Exactly solvable pieces for the spin-1 Heisenberg model on the doubly decorated honeycomb lattice, J = (1, −1)

Spins 1 sit on the infinite honeycomb lattice with two extra sites in a row on every bond. Its 2D cell has eight sites (A1, A2, B1 to B6), and B6(−1,0) is B6 shifted by (−1,0) cells. Each cell's nine bonds form two symmetry classes:
class 1, J₁ = 1: A1–B1, A1–B2, A1–B3, A2–B4, A2–B5, A2–B6 (making three-arm stars)
class 2, J₂ = −1: B1–B4, B2–B6(−1,0), B3–B5(0,−1) (making dimers)
H = Σ J Sᵢ·Sⱼ counts each bond once, with ħ = 1. Bound the ground-state energy per site, e.

Decimal bounds are rounded outwards (lower ones down, upper ones up). Gaps and percentages come from the printed numbers.

Let cₖ be the mean of ⟨S·S⟩ over class k. The classes have 3/4 and 3/8 bonds per site, so e = (3/4)c₁ − (3/8)c₂. An operator inequality on a small piece, averaged over its symmetry copies, constrains c₁ and c₂ in any state. Minimizing e under such constraints gives a lower bound. A piece's sites are numbered as listed, and a sum of spins shares its letter with its quantum number.

Single bonds allow −2 ≤ c₁, c₂ ≤ 1, so e ≥ −15/8, with the optimum c = (−2, 1).

Stars.
(a) On the three-arm star {A1, B1, B2, B3}, K = S₂+S₃+S₄ and T = S₁+K give S₁·K = (1/2)T(T+1) − (1/2)K(K+1) − 1, with minimum −4 at (K, T) = (3, 2) (next −3 at (2, 1), then −2 at (1, 0)). Its three bonds of class 1 give 3c₁ ≥ −4, which the last optimum's −6 violates.
By c₂ ≤ 1 and (a), e = (3/8)(−c₂) + (1/4)(3c₁) ≥ −3/8 − 1 = −11/8, now at c = (−4/3, 1).

Trial states give upper bounds.
Put B1, B2, B3, B4, B5 and B6 down and A1 and A2 up in every cell. Then 6 of 6 and 0 of 3 bonds are antiparallel, so c = (−1, 1) and e ≤ −9/8 = −1.125.
On each antiparallel bond, with i up and j down, now apply exp(−2iθ SˣᵢSʸⱼ), and write s = sin θ, u = cos θ. These gates commute, and a partner of spin S shortens a site's mean spin by u^(2S). Summing 2S over a site's partners gives m = 6 (A1, A2) and 2 (B1, B2, B3, B4, B5, B6). With g = uᵐ⁻¹, a gated bond's ⟨S·S⟩ is multiplied by gᵢgⱼ + s(gᵢ + gⱼ), and any other's by u^(2S) for each partner that its ends don't share:
  c₁ = −u⁶ − su − su⁵
  c₂ = u⁴
At s = 0.22, c ≈ (−1.2707, 0.9055) and e ≤ −1.2925.
Or isolate the three-arm stars {A1, B1, B2, B3} and {A2, B4, B5, B6}, repeated in every cell. Rotation-averaged ground states make all other bonds vanish. On {A1, B1, B2, B3}, the levels are those of (a). So e ≤ (−2 × 4)/8 = −1.

Each row keeps the pieces above it, except in the last column. Gaps run from the exact fractions above to the −1.2925 of the gated state, relative to its magnitude.
pieces added | inequalities kept for these pieces (the strongest for each left side) | e ≥ | gap | e ≥ from these and single bonds
single bonds | 4 | −1.8750 | 45% | −1.8750
stars | 2 | −1.3750 | 6.4% | −1.3750
Of the inequalities kept in all rows together, one isn't printed above, as no bound in the table needs it.

So −1.3750 ≤ e ≤ −1.2925. The gated state leaves slack 0.0945 in c₂ ≤ 1 and 0.1879 in (a). Multiplied by 3/8 and 1/4, that is 43% and 57% of the gap of 0.0825. With e ≤ −1.2925, the inequalities above force −1.334 ≤ c₁ ≤ −1.223; c₂ ≥ 0.780. Separable pairs have c₁ ≥ −1, so there are entangled bonds in class 1.